Concavity between exact solutions for a cosh-type well on the line

(a) A particle on the line has H = −d²/dx² + V with V = (1/4) cosh⁴x − (19/4) cosh²x (ħ²/2m = 1). E₀ is its lowest energy. Enclose E₀ using nearby potentials whose lowest states are known in closed form.
(b) As in (a), with V = cosh⁴x − 10 cosh²x.
(c) As in (a), with V = 9 cosh⁴x − 36 cosh²x.

Bounds, including those on roots, are rounded outwards (lower ones down, upper ones up). Gaps and percentages come from the rounded numbers as printed.

(a) The ground state has no node, so work among even states. Put y = sech²x ∈ (0, 1], so that y′ = −2y tanh x, tanh²x = 1 − y and V = 1/(4y²) − 19/(4y).

Let λ be the coefficient of 1/y in V, here −19/4. The lowest level E(λ) is a minimum of linear functions, so it is concave. With φ = e^(−(1/4)cosh²x) cosh x,
  Hφ = [(λ + 9/4)/y − 5/2]φ
  H((1/y)φ) = [(λ + 17/4)/y² − 25/(2y) + 6]φ
  H((1/y²)φ) = [(λ + 25/4)/y³ − 61/(2y²) + 20/y]φ
  H((1/y³)φ) = [(λ + 33/4)/y⁴ − 113/(2y³) + 42/y²]φ
At λ = −2N − 9/4, H keeps polynomials of degree N in 1/y, times φ. The N + 1 eigenfunctions so found have at most N nodes in x > 0, so they are the lowest.

N = 0, λ = −9/4: E = −5/2.

N = 1, λ = −17/4: the matrix [[−5/2, 6], [−2, −25/2]] has the characteristic polynomial E² + 15E + 173/4, with lowest root −15/2 − √13, between −11.1056 and −11.1055.

N = 2, λ = −25/4: the matrix [[−5/2, 6, 0], [−4, −25/2, 20], [0, −2, −61/2]] has the characteristic polynomial E³ + 91E²/2 + 2211E/4 + 14281/8, with lowest root between −28.0782 and −28.0781.

N = 3, λ = −33/4: the matrix [[−5/2, 6, 0, 0], [−6, −25/2, 20, 0], [0, −4, −61/2, 42], [0, 0, −2, −113/2]] has the characteristic polynomial E⁴ + 102E³ + 6519E²/2 + 75359E/2 + 2125401/16, with lowest root between −53.073 and −53.0729.

The chord from N = 1 to 2 lies under the curve, so E₀ ≥ (3/4)(−11.1056) + (1/4)(−28.0782) ≥ −15.3488. The chord from N = 3 to 2, continued, lies over it: E₀ ≤ (7/4)(−28.0781) − (3/4)(−53.073) ≤ −9.3319. The chord from N = 0 to 1, continued, lies over it: E₀ ≤ (5/4)(−11.1055) − (1/4)(−2.5) ≤ −13.2568.

So −15.3488 ≤ E₀ ≤ −13.2568, a gap of 26% of the zero-point energy (7.97). Numerically (uncertified) E₀ ≈ −14.59052. On the same scale the lower bound misses it by 9.5%, and the upper bounds −9.3319 and −13.2568 by 66% and 17%.

(b) Put y = sech²x ∈ (0, 1], so that y′ = −2y tanh x, tanh²x = 1 − y and V = 1/y² − 10/y.

Let λ be the coefficient of 1/y in V, here −10. With φ = e^(−(1/2)cosh²x) cosh x,
  Hφ = [(λ + 5)/y − 4]φ
  H((1/y)φ) = [(λ + 9)/y² − 16/y + 6]φ
  H((1/y²)φ) = [(λ + 13)/y³ − 36/y² + 20/y]φ
  H((1/y³)φ) = [(λ + 17)/y⁴ − 64/y³ + 42/y²]φ
At λ = −4N − 5, H keeps polynomials of degree N in 1/y, times φ.

N = 0, λ = −5: E = −4.

N = 1, λ = −9: the matrix [[−4, 6], [−4, −16]] has the characteristic polynomial E² + 20E + 88, with lowest root −10 − 2√3, between −13.4642 and −13.4641.

N = 2, λ = −13: the matrix [[−4, 6, 0], [−8, −16, 20], [0, −4, −36]] has the characteristic polynomial (E + 16)(E² + 40E + 272), with lowest root −20 − 8√2, between −31.3138 and −31.3137.

N = 3, λ = −17: the matrix [[−4, 6, 0, 0], [−12, −16, 20, 0], [0, −8, −36, 42], [0, 0, −4, −64]] has the characteristic polynomial E⁴ + 120E³ + 4768E² + 73920E + 377152, with lowest root between −57.2918 and −57.2917.

The chord from N = 1 to 2 lies under the curve, so E₀ ≥ (3/4)(−13.4642) + (1/4)(−31.3138) ≥ −17.9266. The chord from N = 3 to 2, continued, lies over it: E₀ ≤ (7/4)(−31.3137) − (3/4)(−57.2918) ≤ −11.8301. The chord from N = 0 to 1, continued, lies over it: E₀ ≤ (5/4)(−13.4641) − (1/4)(−4) ≤ −15.8301.

So −17.9266 ≤ E₀ ≤ −15.8301, a gap of 27% of the zero-point energy (7.87). Numerically (uncertified) E₀ ≈ −17.13329. On the same scale the lower bound misses it by 10%, and the upper bounds −11.8301 and −15.8301 by 67% and 17%.

(c) Put y = sech²x ∈ (0, 1], so that y′ = −2y tanh x, tanh²x = 1 − y and V = 9/y² − 36/y.

Let λ be the coefficient of 1/y in V, here −36. With φ = e^(−(3/2)cosh²x) cosh x,
  Hφ = [(λ + 21)/y − 10]φ
  H((1/y)φ) = [(λ + 33)/y² − 30/y + 6]φ
  H((1/y²)φ) = [(λ + 45)/y³ − 58/y² + 20/y]φ
  H((1/y³)φ) = [(λ + 57)/y⁴ − 94/y³ + 42/y²]φ
At λ = −12N − 21, H keeps polynomials of degree N in 1/y, times φ.

N = 0, λ = −21: E = −10.

N = 1, λ = −33: the matrix [[−10, 6], [−12, −30]] has the characteristic polynomial E² + 40E + 372, with lowest root −20 − 2√7, between −25.2916 and −25.2915.

N = 2, λ = −45: the matrix [[−10, 6, 0], [−24, −30, 20], [0, −12, −58]] has the characteristic polynomial (E + 18)(E + 34)(E + 46), with lowest root −46.

N = 3, λ = −57: the matrix [[−10, 6, 0, 0], [−36, −30, 20, 0], [0, −24, −58, 42], [0, 0, −12, −94]] has the characteristic polynomial E⁴ + 192E³ + 13032E² + 366592E + 3524496, with lowest root between −75.6383 and −75.6382.

The chord from N = 1 to 2 lies under the curve, so E₀ ≥ (3/4)(−25.2916) + (1/4)(−46) ≥ −30.4687. The chord from N = 3 to 2, continued, lies over it: E₀ ≤ (7/4)(−46) − (3/4)(−75.6383) ≤ −23.7712. The chord from N = 0 to 1, continued, lies over it: E₀ ≤ (5/4)(−25.2915) − (1/4)(−10) ≤ −29.1143.

A rough trial state does no better. Take ψ = (1 − 3y/4)φ with φ = sech⁵x, so that ψ′/φ = (21y/4 − 5) tanh x. Averaging over the normalized φ², ⟨yⁿ⁺¹⟩/⟨yⁿ⟩ = 2(n + 5)/(2n + 11), so ⟨1/y²⟩ = 21/16, ⟨1/y⟩ = 9/8, ⟨y⟩ = 10/11, ⟨y²⟩ = 120/143 and ⟨y³⟩ = 112/143. Then
  norm = ⟨1 − 3y/2 + 9y²/16⟩ = 1 − 15/11 + 135/286 = 31/286
  kinetic = ⟨25 − 155y/2 + 1281y²/16 − 441y³/16⟩ = 25 − 775/11 + 19215/286 − 3087/143 = 41/286
  potential = ⟨9/y² − 99/(2y) + 945/16 − 81y/4⟩ = 189/16 − 891/16 + 945/16 − 405/22 = −567/176
and E₀ ≤ (41/286 − 567/176)/(31/286) = −7043/248 < −28.3991.

So −30.4687 ≤ E₀ ≤ −29.1143, a gap of 22% of the zero-point energy (6.29). Numerically (uncertified) E₀ ≈ −29.71218. On the same scale the lower bound misses it by 12%, and the upper bounds −23.7712, −29.1143 and −28.3991 by 94%, 9.5% and 21%.